Sums of squares for a spin-½ chain with XXX, XX, XZ and ZX terms

Each site n ∈ ℤ has a spin ½, with Pauli matrices Xₙ, Yₙ, Zₙ, and

H = Σₙ [XₙXₙ₊₁Xₙ₊₂ + 0.5 XₙXₙ₊₁ + 0.75 (XₙZₙ₊₁ + ZₙXₙ₊₁)].

Bound the ground-state energy per site, e, by writing H as a constant plus squares.

Bounds are rounded outwards (lower ones down, upper ones up). Gaps come from the printed numbers.

Term by term, e ≥ −3. Anticommuting terms do better, with a term shared among its translates where that helps: (X₁X₂X₃ + 0.375X₁Z₂ + 0.375X₂Z₃)² = 1.28125 and (0.5X₁X₂ + 0.375Z₁X₂ + 0.375Z₂X₃)² = 0.53125, so e ≥ −√1.28125 − √0.53125 ≥ −1.861.

A square A†A has a nonnegative mean, and a Pauli string's lies in [−1, 1]. Write ≃ for equality once summed over translates.
A = 10 + 4X₁X₂ − 5iX₁Y₂ + 6X₁Z₂ + 3iY₁Z₂ + 8X₁X₂X₃ has A†A = 250 − 36Z₁ − 60X₂ + 40Z₂ + 64X₃ + 80X₁X₂ + 120X₁Z₂ + 30Z₁X₂ + 80Z₂X₃ + 160X₁X₂X₃ ≃ 250 + 4X₁ + 4Z₁ + 80X₁X₂ + 120X₁Z₂ + 110Z₁X₂ + 160X₁X₂X₃.
The summand of H is then ≃ 0.00625 A†A − 1.5625 − 0.025 X₁ − 0.025 Z₁ + 0.0625 Z₁X₂, so e ≥ −1.5625 − 0.025 − 0.025 − 0.0625 = −1.675.

A better choice:
B = 11 + 3X₂ + 3X₁Z₂ + X₂X₃ − 6iX₂Y₃ + 4X₂Z₃ + 4iY₂Z₃ + 2Z₂X₃ − X₁Z₃ + 11X₂X₃X₄ has B†B = 334 + 66X₂ − 32Z₂ − 42X₃ + 36Z₃ + 22X₄ − 8X₁X₂ + 66X₁Z₂ + 22X₂X₃ + 88X₂Z₃ + 16Y₂Y₃ + 92Z₂X₃ − 30Z₂Z₃ + 66X₃X₄ + 132Z₃X₄ + 12X₁X₃ − 22X₁Z₃ + 12X₁X₂X₃ + 18X₁X₂Z₃ + 36X₁Y₂Y₃ + 242X₂X₃X₄ ≃ 334 + 46X₁ + 4Z₁ + 80X₁X₂ + 154X₁Z₂ + 16Y₁Y₂ + 224Z₁X₂ − 30Z₁Z₂ + 12X₁X₃ − 22X₁Z₃ + 254X₁X₂X₃ + 18X₁X₂Z₃ + 36X₁Y₂Y₃.
C = 4 − X₂ + 2X₂X₃ + 3iX₂Y₃ + 3X₂Z₃ − 3iY₂Z₃ + 3Z₂Z₃ + 5X₁Z₃ + 3X₁X₂X₃ has C†C = 91 + 12X₁ − 26X₂ + 18Z₂ + 14X₃ − 18Z₃ + 30X₁X₂ + 30X₁Z₂ + 16X₂X₃ + 24X₂Z₃ − 12Y₂Y₃ + 18Z₂X₃ + 18Z₂Z₃ − 6X₁X₃ + 22X₁Z₃ + 54X₁X₂X₃ − 10X₁X₂Z₃ − 18X₁Y₂Y₃ ≃ 91 + 46X₁X₂ + 54X₁Z₂ − 12Y₁Y₂ + 18Z₁X₂ + 18Z₁Z₂ − 6X₁X₃ + 22X₁Z₃ + 54X₁X₂X₃ − 10X₁X₂Z₃ − 18X₁Y₂Y₃.
D = 9 − 3X₂ + 4X₁Z₂ + 4X₂X₃ + X₂Z₃ − iY₂Z₃ + 3Z₂X₃ + Z₂Z₃ + 5X₁X₂X₃ has D†D = 159 + 40X₁ − 56X₂ + 2Z₂ − 24X₃ − 6Z₃ + 72X₁Z₂ + 72X₂X₃ + 18X₂Z₃ − 2Y₂Y₃ + 54Z₂X₃ + 12Z₂Z₃ − 6X₁X₃ + 8X₁Z₃ + 90X₁X₂X₃ − 8X₁X₂Z₃ − 10X₁Y₂Y₃ ≃ 159 − 40X₁ − 4Z₁ + 72X₁X₂ + 90X₁Z₂ − 2Y₁Y₂ + 54Z₁X₂ + 12Z₁Z₂ − 6X₁X₃ + 8X₁Z₃ + 90X₁X₂X₃ − 8X₁X₂Z₃ − 10X₁Y₂Y₃.
The summand of H is then ≃ 0.00246 B†B + 0.0022 C†C + 0.00283 D†D − 1.47181 + 0.00004 X₁ + 0.00148 Z₁ − 0.00176 X₁X₂ − 0.00234 X₁Z₂ − 0.0073 Y₁Y₂ + 0.00654 Z₁X₂ + 0.00024 Z₁Z₂ + 0.00066 X₁X₃ − 0.01692 X₁Z₃ + 0.00166 X₁X₂X₃ + 0.00036 X₁X₂Z₃ − 0.02066 X₁Y₂Y₃, so e ≥ −1.53177, after subtracting the sizes of the leftover strings.

Matrix-product states of bond dimension χ give e ≤ −1.283 (χ = 2), −1.306 (χ = 4) and −1.307 (χ = 8 to 32). From its unrounded means, the best has ⟨B†B⟩ = 41, ⟨C†C⟩ = 12.2 and ⟨D†D⟩ = 17. With their weights these contribute 0.101 + 0.027 + 0.048 = 0.176 to its excess of about 0.225 over −1.53177, and the leftover strings the rest. The best product state found has −1.2576, which puts the correlation energy at about 0.0494. Gaps to −1.307 below are fractions of that.

A semidefinite program finds the best squares built from all strings, of limited length, in a window of sites, with leftover terms of H bounded by their size:

most factors | most sites spanned | window | strings | e ≥ | gap | time
1 | 1 | 4 | 13 | −2.582 | 26× | 0.02 s
1 | 1 | 12 | 37 | −2.582 | 26× | 0.03 s
2 | 2 | 4 | 40 | −1.407 | 202% | 0.04 s
2 | 2 | 10 | 112 | −1.393 | 174% | 0.4 s
2 | 3 | 6 | 100 | −1.325 | 36% | 0.3 s
3 | 3 | 4 | 112 | −1.340 | 67% | 0.2 s
3 | 3 | 6 | 208 | −1.319 | 24% | 3 s
2 | 3 | 10 | 184 | −1.323 | 32% | 3 s

So −1.319 ≤ e ≤ −1.307. The lower bound comes from the row (3, 3, 6), by a separate certificate that is not printed. The row (2, 3, 6) falls from −1.325 to −1.340 when the squares may not use XₙXₙ₊₂ anywhere, −1.338 without Xₙ, −1.334 without XₙXₙ₊₁, −1.330 without YₙXₙ₊₂, −1.328 without ZₙXₙ₊₁, −1.328 without XₙZₙ₊₁, −1.328 without XₙYₙ₊₁ and −1.328 without YₙXₙ₊₁. Other strings, which it uses no more than these, were not tested.

uncertified mean | best row's optimum | trial state
XₙXₙ₊₁Xₙ₊₂ | −0.690 | −0.564
XₙXₙ₊₁ | −0.279 | −0.324
XₙZₙ₊₁ | −0.326 | −0.388
ZₙXₙ₊₁ | −0.326 | −0.388
Xₙ | 0.342 | 0.312
Zₙ | −0.265 | −0.284
YₙYₙ₊₁ | 0.370 | 0.397
ZₙZₙ₊₁ | 0.276 | 0.260
XₙXₙ₊₂ | −0.059 | 0.074